Binary alloy on the AlB₂-type lattice, with V₁, V₂, V₃′, V₄, ε_A and ε_B

The infinite AlB₂-type lattice consists of the integer points (x, y, z) with z even and x − y divisible by 3 (type A), or z odd and x − y not divisible by 3 (type B), with metric R² = 2x² + 2xy + 2y² + z². Each site has an occupation n = 0 or 1, and H = Σ V nᵢnⱼ, counting each pair once, with couplings labelled by symmetry class. A solute atom also costs ε_A on type A and ε_B on type B. A solute atom has n = 1, and a host atom n = 0.

class | R² | example | pairs per site
1 | 2 | (1,0,1) to (0,1,1), B–B | 1
2 | 3 | (0,0,0) to (1,0,1), A–B | 4
3′ | 4 | (0,0,0) to (0,0,2), A–A | 1/3
4 | 6 | (0,1,−1) to (1,0,1), B–B, Δz = ±2 | 2

Bound the least energy per site E₀ at each concentration θ from 0 to 1, for (V₁, V₂, V₃′, V₄, ε_A, ε_B) = (12, 11, 12, 7, 9, 0), (6, 2, 3, −2, 4, 0), (6, 3, 2, 1, 6, 0), (20, 14, 13, 13, 0, 7) and (20, 10, 7, 3, 7, 0).

With spatial averages θ = ⟨n⟩ and P = ⟨nᵢnⱼ⟩, the energy per site is E = V₁P₁ + 4V₂P₂ + (1/3)V₃′P₃′ + 2V₄P₄ + (1/3)ε_A θ_A + (2/3)ε_B θ_B. An inequality that holds in every state of a small cluster can be averaged over all the cluster's symmetry images. That makes it a linear constraint on these moments in any configuration, periodic or not. Below, a, b, c, … are the values on a cluster's sites, in order, and brackets give the classes of their pairs. Coexisting domains of two structures attain the chord between their points (θ, E). Kanamori's method proves a chord to be E₀ by writing E minus the chord as a sum of nonnegative terms. Overall θ = (θ_A + 2θ_B)/3.

For (12, 11, 12, 7, 9, 0), E = 3θ_A + 12P₁ + 44P₂ + 4P₃′ + 14P₄. A search of periodic cells suggests these structures, with moments (θ_A, θ_B, P₁, P₂, P₃′, P₄):
I: the pure host; (0, 0, 0, 0, 0, 0); θ = 0, E = 0
II: solute atoms only where x − y ≡ 1 mod 3 (3-site cell, space group P-6m2); (0, 1/2, 0, 0, 0, 0); θ = 1/3, E = 0
III: solute atoms only where 4x − 4y + 3z ≡ 0, 1, 7 mod 12 (6-site cell, space group P-6m2); (1/2, 1/2, 0, 1/4, 0, 0); θ = 1/2, E = 25/2
IV: host atoms on type A and solute atoms on type B; (0, 1, 1, 0, 0, 1); θ = 2/3, E = 26
V: host atoms only where z ≡ 0 mod 4 (6-site cell, space group P6/mmm); (1/2, 1, 1, 1/2, 0, 1); θ = 5/6, E = 99/2
VI: the pure solute; (1, 1, 1, 1, 1, 1); θ = 1, E = 77

Chord I–II is exact, as E = 3θ_A + 12P₁ + 44P₂ + 4P₃′ + 14P₄ ≥ 0.
On the pair a (0,1,−1), b (1,0,1) [types BB; in class 4], L₁ = ⟨(1−a)(1−b)⟩ = 1 − 2θ_B + P₄ ≥ 0.
On the right triangle a (0,1,−1), b (0,0,0), c (1,0,1) [types BAB; ab, bc in class 2; ac in 4], the integer N = a+b+c has ⟨N⟩ = θ_A + 2θ_B and ⟨N²⟩ = θ_A + 2θ_B + 4P₂ + 2P₄, so (N−1)(N−2) ≥ 0 gives L₂ = 1 − θ_A − 2θ_B + 2P₂ + P₄ ≥ 0.
On (0,0,0), (1,0,1), (0,1,1) [types ABB; bc in 1; ab, ac in 2], (a+b+c−1)(a+b+c−2) ≥ 0 gives L₃ = 1 − θ_A − 2θ_B + P₁ + 2P₂ ≥ 0.
Chord II–III is exact, as E − (75θ − 25) = 3L₁ + 10L₂ + 12L₃ + 4P₃′ + P₄ ≥ 0.
On (0,0,0), (1,0,1), (0,0,2) [types ABA; ab, bc in 2; ac in 3′], (a+b+c−1)(a+b+c−2) ≥ 0 gives L₄ = 1 − 2θ_A − θ_B + 2P₂ + P₃′ ≥ 0.
Chord III–IV is exact, as E − (81θ − 28) = 6L₁ + 8L₂ + 12L₃ + 2L₄ + 2P₃′ ≥ 0.
On (0,0,0), (1,0,1) [types AB; in class 2], L₅ = ⟨(1−a)(1−b)⟩ = 1 − θ_A − θ_B + P₂ ≥ 0.
On (1,0,1), (0,1,1) [types BB; in class 1], L₆ = ⟨(1−a)(1−b)⟩ = 1 − 2θ_B + P₁ ≥ 0.
Chord IV–V is exact, as E − (141θ − 68) = 14L₁ + 4L₄ + 36L₅ + 12L₆ + 2(1 − θ_B) ≥ 0.
On (0,0,0), (0,0,2) [types AA; in class 3′], L₇ = ⟨(1−a)(1−b)⟩ = 1 − 2θ_A + P₃′ ≥ 0.
Chord V–VI is exact, as E − (165θ − 88) = 14L₁ + 44L₅ + 12L₆ + 4L₇ + 14(1 − θ_B) ≥ 0.

The formation energies E − 77θ are −77/3 (II), −26 (III), −76/3 (IV) and −44/3 (V). A linear program at fixed θ also bounds E₀, starting from the range that the one-site moments leave each term alone (Fréchet's inequalities). The table gives its bound at the θ of II, III, IV and V as larger clusters are admitted, and the worst gap there, relative to the 83/9 by which II beats a random arrangement with the same θ, which has E = 83/9.

θ | 1/3 | 1/2 | 2/3 | 5/6 | gap
each term alone (Fréchet) | 0 | 3/2 | 51/2 | 99/2 | 119%
plus L on ≤ 3 sites | 0 | 25/2 | 26 | 99/2 | 0

For (6, 2, 3, −2, 4, 0), E = (4/3)θ_A + 6P₁ + 8P₂ + P₃′ − 4P₄. The candidates are:
I: θ = 0, E = 0
VII: solute atoms only where 4x − 4y + 3z ≡ 1, 11 mod 12 (6-site cell, space group P6₃/mmc); (0, 1/2, 0, 0, 0, 1/2); θ = 1/3, E = −2
IV: θ = 2/3, E = 2
V: θ = 5/6, E = 20/3
VI: θ = 1, E = 37/3

On the sites of L₁, L₈ = ⟨b(1−a)⟩ = θ_B − P₄ ≥ 0.
Chord I–VII is exact, as E + 6θ = 4L₈ + (10/3)θ_A + 6P₁ + 8P₂ + P₃′ ≥ 0.
Chord VII–IV is exact, as E − (12θ − 6) = 4L₃ + 2L₆ + 4L₈ + (4/3)θ_A + P₃′ ≥ 0.
Chord IV–V is exact, as E − (28θ − 50/3) = 8L₅ + 6L₆ + (4/3)L₈ + P₃′ + (8/3)(1 − P₄) ≥ 0.
Chord V–VI is exact, as E − (34θ − 65/3) = 8L₅ + 6L₆ + L₇ + (8/3)(1 − θ_B) + 4(1 − P₄) ≥ 0.
The formation energies E − (37/3)θ are −55/9 (VII), −56/9 (IV) and −65/18 (V).

For (6, 3, 2, 1, 6, 0), E = 2θ_A + 6P₁ + 12P₂ + (2/3)P₃′ + 2P₄. The candidates are:
I: θ = 0, E = 0
II: θ = 1/3, E = 0
IV: θ = 2/3, E = 8
V: θ = 5/6, E = 15
VI: θ = 1, E = 68/3

Chord I–II is exact, as E = 2θ_A + 6P₁ + 12P₂ + (2/3)P₃′ + 2P₄ ≥ 0.
Chord II–IV is exact, as E − (24θ − 8) = 2L₁ + 6L₃ + (2/3)P₃′ ≥ 0.
Chord IV–V is exact, as E − (42θ − 20) = 2L₁ + 12L₅ + 6L₆ + (2/3)P₃′ ≥ 0.
Chord V–VI is exact, as E − (46θ − 70/3) = 2L₁ + 12L₅ + 6L₆ + (2/3)L₇ + (8/3)(1 − θ_B) ≥ 0.
The formation energies E − (68/3)θ are −68/9 (II), −64/9 (IV) and −35/9 (V).

For (20, 14, 13, 13, 0, 7), E = (14/3)θ_B + 20P₁ + 56P₂ + (13/3)P₃′ + 26P₄. The candidates are:
I: θ = 0, E = 0
VIII: solute atoms only where z ≡ 0 mod 4 (6-site cell, space group P6/mmm); (1/2, 0, 0, 0, 0, 0); θ = 1/6, E = 0
II: θ = 1/3, E = 7/3
III: θ = 1/2, E = 49/3
IX: host atoms only where x − y ≡ 1 mod 3 (3-site cell, space group P-6m2); (1, 1/2, 0, 1/2, 1, 0); θ = 2/3, E = 104/3
VI: θ = 1, E = 111

Chord I–VIII is exact, as E = (14/3)θ_B + 20P₁ + 56P₂ + (13/3)P₃′ + 26P₄ ≥ 0.
On the tetrahedron a (0,0,0), b (1,0,1), c (0,1,1), d (0,0,2) [types ABBA; bc in 1; ab, ac, bd, cd in 2; ad in 3′], N = a+b+c+d has ⟨N⟩ = 2θ_A + 2θ_B and ⟨N²⟩ = 2θ_A + 2θ_B + 2P₁ + 8P₂ + 2P₃′, so (N−1)(N−2) ≥ 0 gives L₉ = 1 − 2θ_A − 2θ_B + P₁ + 4P₂ + P₃′ ≥ 0.
Chord VIII–II is exact, as E − (14θ − 7/3) = (7/3)L₉ + (53/3)P₁ + (140/3)P₂ + 2P₃′ + 26P₄ ≥ 0.
Chord II–III is exact, as E − (84θ − 77/3) = (70/3)L₂ + (7/3)L₉ + (53/3)P₁ + 2P₃′ + (8/3)P₄ ≥ 0.
Chord III–IX is exact, as E − (110θ − 116/3) = (19/3)L₁ + 8L₂ + 20L₃ + (13/3)L₇ + (35/3)P₄ ≥ 0.
Chord IX–VI is exact, as E − (229θ − 118) = 26L₁ + 56L₅ + 20L₆ + (13/3)L₇ + (35/3)(1 − θ_A) ≥ 0.
The formation energies E − 111θ are −37/2 (VIII), −104/3 (II), −235/6 (III) and −118/3 (IX).

For (20, 10, 7, 3, 7, 0), E = (7/3)θ_A + 20P₁ + 40P₂ + (7/3)P₃′ + 6P₄. The candidates are:
I: θ = 0, E = 0
II: θ = 1/3, E = 0
III: θ = 1/2, E = 67/6
IX: θ = 2/3, E = 74/3
V: θ = 5/6, E = 283/6
VI: θ = 1, E = 212/3

Chord I–II is exact, as E = (7/3)θ_A + 20P₁ + 40P₂ + (7/3)P₃′ + 6P₄ ≥ 0.
Chord II–III is exact, as E − (67θ − 67/3) = (7/3)L₁ + 20L₃ + (7/3)P₃′ + (11/3)P₄ ≥ 0.
On the sites of L₉, N = a+b+c+d has ⟨N⟩ = 2θ_A + 2θ_B and ⟨N²⟩ = 2θ_A + 2θ_B + 2P₁ + 8P₂ + 2P₃′, so (N−2)(N−3) ≥ 0 gives L₁₀ = 3 − 4θ_A − 4θ_B + P₁ + 4P₂ + P₃′ ≥ 0.
Chord III–IX is exact, as E − (81θ − 88/3) = 6L₂ + (28/3)L₃ + 7L₆ + (7/3)L₁₀ + (4/3)P₁ ≥ 0.
Chord IX–V is exact, as E − (135θ − 196/3) = 6L₁ + 36L₅ + 19L₆ + (4/3)L₇ + L₁₀ ≥ 0.
Chord V–VI is exact, as E − (141θ − 211/3) = 6L₁ + 40L₅ + 20L₆ + (7/3)L₇ + 2(1 − θ_B) ≥ 0.
The formation energies E − (212/3)θ are −212/9 (II), −145/6 (III), −202/9 (IX) and −211/18 (V).

The searches whose results were kept took 0.5 s.